Sums of squares for a spin-½ chain with XIX and ZZ terms

Each site n ∈ ℤ has a spin ½, with Pauli matrices Xₙ, Yₙ, Zₙ, and

H = Σₙ [−XₙXₙ₊₂ + 1.5 ZₙZₙ₊₁].

Bound the ground-state energy per site, e, by writing H as a constant plus squares.

Bounds are rounded outwards (lower ones down, upper ones up), but values after ≈ are rounded to the nearest. Gaps come from the printed numbers.

Term by term, e ≥ −2.5. Anticommuting terms do better: (−X₁X₃ + 1.5Z₁Z₂)² = 3.25, so e ≥ −√3.25 ≥ −1.803.

A square A†A has a nonnegative mean, and a Pauli string's lies in [−1, 1]. Write ≃ for equality once summed over translates.
A = 10X₁X₃ + 9Y₁Y₃ − 4X₃X₅ has A†A = 197 − 180Z₁Z₃ − 80X₁X₅.
B = 7 + 3Z₂Z₃ + 3Z₃Z₄ − 2X₁X₃ − 2X₃X₅ has B†B = 75 + 42Z₂Z₃ + 42Z₃Z₄ − 28X₁X₃ + 18Z₂Z₄ − 28X₃X₅ + 8X₁X₅ ≃ 75 + 84Z₁Z₂ − 56X₁X₃ + 18Z₁Z₃ + 8X₁X₅.
The summand of H is then ≃ (1/560) A†A + (1/56) B†B − 947/560, so e ≥ −947/560 ≈ −1.6911.

Matrix-product states of bond dimension χ give e ≤ −1.543 (χ = 2), −1.5882 (χ = 4) and −1.5885 (χ = 8 to 32). From its unrounded means, the best has ⟨A†A⟩ = 20 and ⟨B†B⟩ = 3.74. With their weights these contribute 0.036 + 0.067 = 0.103, which up to rounding is its excess over −947/560. The best product state found has −1.5000, which puts the correlation energy at about 0.0885. Gaps to −1.5885 below are fractions of that.

A semidefinite program finds the best squares built from all strings, of limited length, in a window of sites, with leftover terms of H bounded by their size:

most factors | most sites spanned | window | strings | e ≥ | gap | time
1 | 1 | 4 | 13 | −2.5 | 10× | 0.02 s
1 | 1 | 12 | 37 | −2.5 | 10× | 0.02 s
2 | 2 | 4 | 40 | −1.803 | 242% | 0.02 s
2 | 2 | 10 | 112 | −1.694 | 119% | 0.05 s
2 | 3 | 6 | 100 | −1.651 | 71% | 0.05 s
3 | 3 | 4 | 112 | −1.803 | 242% | 0.03 s
3 | 3 | 6 | 208 | −1.615 | 30% | 0.1 s
2 | 3 | 10 | 184 | −1.630 | 47% | 0.1 s
3 | 3 | 8 | 304 | −1.607 | 21% | 0.2 s
3 | 3 | 12 | 496 | −1.5983 | 11% | 1 s
3 | 4 | 6 | 397 | −1.610 | 24% | 0.3 s
4 | 4 | 6 | 640 | −1.610 | 24% | 1 s
4 | 4 | 8 | 1024 | −1.603 | 16% | 9 s

So −1.5983 ≤ e ≤ −1.5885. The lower bound comes from the row (3, 3, 12), by a separate certificate that is not printed.

uncertified mean | best row's optimum | trial state
XₙXₙ₊₂ | 0.229 | 0.189
ZₙZₙ₊₁ | −0.913 | −0.933
ZₙZₙ₊₂ | 0.939 | 0.959
XₙXₙ₊₄ | 0.080 | 0.055